What does it cost to align the spins of Pm¹⁰⁺?

Pm¹⁰⁺ (antimony-like promethium) has 51 electrons and a fixed nucleus, with H = Σᵢ(−½∇ᵢ² − 61/rᵢ) + W (continuum, nonrelativistic, atomic units), where W sums 1/rᵢⱼ over 1275 pairs. Bound the lowest energy E(S) at total spin S = 1/2, 9/2, 15/2, 23/2, 31/2, 39/2, 41/2, 49/2 and 51/2, and compare it with the ground state's, E₀.

Bounds, including those on the percentage cost of full polarization, are rounded outwards (lower ones down, upper ones up). Gaps and percentages come from the printed numbers.

The Hartree–Fock determinant [Kr] 4d¹⁰ 4f³ 5s² ⁴I° gives E₀ ≤ −9629. A multiplet of spin S or more has a component with 51/2 + S electrons up and 51/2 − S down, which fill levels separately. Without W, shell n holds n² of each at −1860.5/n²:

S | up, by shell | down, by shell | Σ 1/(2n²) | E(S) ≥
1/2 | 1 + 4 + 9 + 12 | 1 + 4 + 9 + 11 | 119/32 | −13838
9/2 | 1 + 4 + 9 + 16 | 1 + 4 + 9 + 7 | 119/32 | −13838
15/2 | 1 + 4 + 9 + 16 + 3 | 1 + 4 + 9 + 4 | 737/200 | −13712
23/2 | 1 + 4 + 9 + 16 + 7 | 1 + 4 + 9 | 91/25 | −13545
31/2 | 1 + 4 + 9 + 16 + 11 | 1 + 4 + 5 | 787/225 | −13016
39/2 | 1 + 4 + 9 + 16 + 15 | 1 + 4 + 1 | 151/45 | −12487
41/2 | 1 + 4 + 9 + 16 + 16 | 1 + 4 | 83/25 | −12354
49/2 | 1 + 4 + 9 + 16 + 20 | 1 | 29/10 | −10791
51/2 | 1 + 4 + 9 + 16 + 21 | 0 | 121/50 | −9005

This already excludes S = 51/2 for the ground state. Smearing the 51 electrons to Gaussians of width s lowers their repulsion, and their difference from a screening charge (charges q shaped like exp(−r²/a²)) has a positive Coulomb energy. Dropping that square gives Onsager's inequality W ≥ Σᵢu(rᵢ) − D, with u(r) = maxₛ[Σq erf(r/√(a² + s²))/r − 1/(√(2π)s)] and D = ΣΣqq′/√(π(a² + a′²)). That leaves independent electrons, whose lowest levels we add up. In −½∇² − 61/r + u with no condition on the spin, (q, a) = (1.8, 0.025), (6.5, 0.073), (17.5, 0.2), (24.7, 0.59) gives D ≤ 3428.92 and, per electron, the lower bounds 1s² −1589.96, 2s² −259.03, 2p⁶ −247.30, 3s² −62.47, 3p⁶ −57.13, 3d¹⁰ −46.93, 4s² −17.79, 4p⁶ −15.67, 4d¹⁰ −11.82, 5s² −7.13, 4f³ −7.03, so E₀ ≥ −6401.95 − 3428.92 ≥ −9831.

Refitting the screening for each S, and taking a determinant of that spin, brackets each excitation energy:

S | determinant | E(S) ≤ | E(S) ≥ | E(S) − E₀
1/2 | [Kr] 4d¹⁰ 4f³ 5s² | −9628 | −9831 | 0 to 203
9/2 | [Kr] 4d⁸ 4f⁶ 5s | −9619 | −9822 | 0 to 212
15/2 | [Kr] 4d⁵ 4f⁷ 5s 5p² | −9606 | −9806 | 0 to 225
23/2 | [Ar] 3d¹⁰ 4s 4p³ 4d⁵ 4f⁷ 5s 5p³ 5d³ | −9566 | −9759 | 0 to 265
31/2 | [Ar] 3d⁶ 4s 4p³ 4d⁵ 4f⁷ 5s 5p³ 5d⁵ 5f² | −9384 | −9564 | 65 to 447
39/2 | [Ne] 3s² 3p³ 3d⁵ 4s 4p³ 4d⁵ 4f⁷ 5s 5p³ 5d⁵ 5f⁶ | −9149 | −9311 | 318 to 682
41/2 | [Ne] 3s 3p³ 3d⁵ 4s 4p³ 4d⁵ 4f⁷ 5s 5p³ 5d⁵ 5f⁷ | −9080 | −9237 | 392 to 751
49/2 | 1s² 2s 2p³ 3s 3p³ 3d⁵ 4s 4p³ 4d⁵ 4f⁷ 5s 5p³ 5d⁵ 5f⁷ 6s 6p³ | −7979 | −8097 | 1532 to 1852
51/2 | 1s 2s 2p³ 3s 3p³ 3d⁵ 4s 4p³ 4d⁵ 4f⁷ 5s 5p³ 5d⁵ 5f⁷ 6s 6p³ 6d | −6334 | −6430 | 3199 to 3497

Here are the certificates for four of these rows. For S = 23/2, (q, a) = (2.2, 0.027), (8, 0.087), (20.3, 0.24), (19.9, 0.76) and D ≤ 3274.10 (the unrounded sum of self-energies near 71.5, 293, 685, 208 and cross terms near 218, 209, 65.0, 718, 235, 572). For S = 31/2, (q, a) = (2.6, 0.029), (8.8, 0.093), (19.4, 0.28), (19.8, 0.87) and D ≤ 3027.01 (the unrounded sum of self-energies near 93.0, 332, 536, 180 and cross terms near 265, 202, 66.7, 653, 225, 474). For S = 41/2, (q, a) = (2.5, 0.029), (9.2, 0.095), (16.8, 0.31), (22.2, 0.91) and D ≤ 2730.52 (the unrounded sum of self-energies near 86.0, 355, 363, 216 and cross terms near 261, 152, 68.8, 538, 252, 438). For S = 51/2, (q, a) = (2.2, 0.043), (7.4, 0.13), (18.1, 0.35), (22.8, 0.97) and D ≤ 2170.94 (the unrounded sum of self-energies near 44.9, 168, 373, 214 and cross terms near 134, 127, 58.3, 405, 195, 452). Lower bounds on the filled levels:

subshell | S = 23/2 | S = 31/2 | S = 41/2 | S = 51/2
1s | 1↑ 1↓ −1595.91 | 1↑ 1↓ −1604.45 | 1↑ 1↓ −1619.62 | 1↑ −1683.91
2s | 1↑ 1↓ −263.40 | 1↑ 1↓ −272.75 | 1↑ 1↓ −284.82 | 1↑ −316.98
2p | 3↑ 3↓ −251.97 | 3↑ 3↓ −261.35 | 3↑ 3↓ −273.95 | 3↑ −310.90
3s | 1↑ 1↓ −65.77 | 1↑ 1↓ −71.91 | 1↑ −79.70 | 1↑ −92.60
3p | 3↑ 3↓ −60.49 | 3↑ 3↓ −66.86 | 3↑ −74.97 | 3↑ −89.13
3d | 5↑ 5↓ −50.35 | 5↑ 1↓ −57.51 | 5↑ −66.39 | 5↑ −82.23
4s | 1↑ −20.19 | 1↑ −22.77 | 1↑ −26.07 | 1↑ −31.07
4p | 3↑ −18.04 | 3↑ −20.62 | 3↑ −23.96 | 3↑ −29.24
4d | 5↑ −14.12 | 5↑ −16.72 | 5↑ −20.17 | 5↑ −25.67
4f | 7↑ −9.18 | 7↑ −11.73 | 7↑ −15.42 | 7↑ −20.61
5s | 1↑ −7.92 | 1↑ −8.72 | 1↑ −9.76 | 1↑ −11.63
5p | 3↑ −7.12 | 3↑ −7.85 | 3↑ −8.86 | 3↑ −10.75
5d | 3↑ −5.72 | 5↑ −6.36 | 5↑ −7.28 | 5↑ −9.09
5f | empty | 2↑ −4.61 | 7↑ −5.38 | 7↑ −6.86
5g | empty | empty | empty | 1↑ −4.33
6s | empty | empty | empty | 1↑ −5.40
6p | empty | empty | empty | 3↑ −5.01

So E(23/2) ≥ −6484.03 − 3274.10 ≥ −9759, E(31/2) ≥ −6536.17 − 3027.01 ≥ −9564, E(41/2) ≥ −6506.28 − 2730.52 ≥ −9237 and E(51/2) ≥ −4258.25 − 2170.94 ≥ −6430. As −9564 > −9629, every ground state of Pm¹⁰⁺ has S ≤ 29/2. S = 23/2 is not excluded: its determinant is 63 above the best one, but its gap is 193. Between neighbouring rows the bounds prove E(23/2) < E(31/2), E(31/2) < E(39/2), E(41/2) < E(49/2) and E(49/2) < E(51/2).

Each gap, split by evaluating the steps in the determinant, against its exchange energy X (uncertified):

S | gap | smearing loss | dropped square | the rest | X | gap/X
1/2 | 203 | 88 | 112 | 3 | 213 | 0.95
9/2 | 203 | 88 | 112 | 3 | 213 | 0.95
15/2 | 200 | 86 | 111 | 3 | 213 | 0.94
23/2 | 193 | 83 | 107 | 3 | 213 | 0.91
31/2 | 180 | 76 | 101 | 3 | 205 | 0.88
39/2 | 162 | 69 | 91 | 2 | 201 | 0.81
41/2 | 157 | 66 | 89 | 2 | 201 | 0.78
49/2 | 118 | 48 | 69 | 1 | 183 | 0.64
51/2 | 96 | 35 | 59 | 2 | 168 | 0.57

From S = 1/2 to 51/2 the antiparallel pairs, which no Fermi hole keeps apart, go from 650 to 0, and the smearing loss from 41% to 21% of X. Full polarization costs between 33.2% and 35.6% of the total binding energy.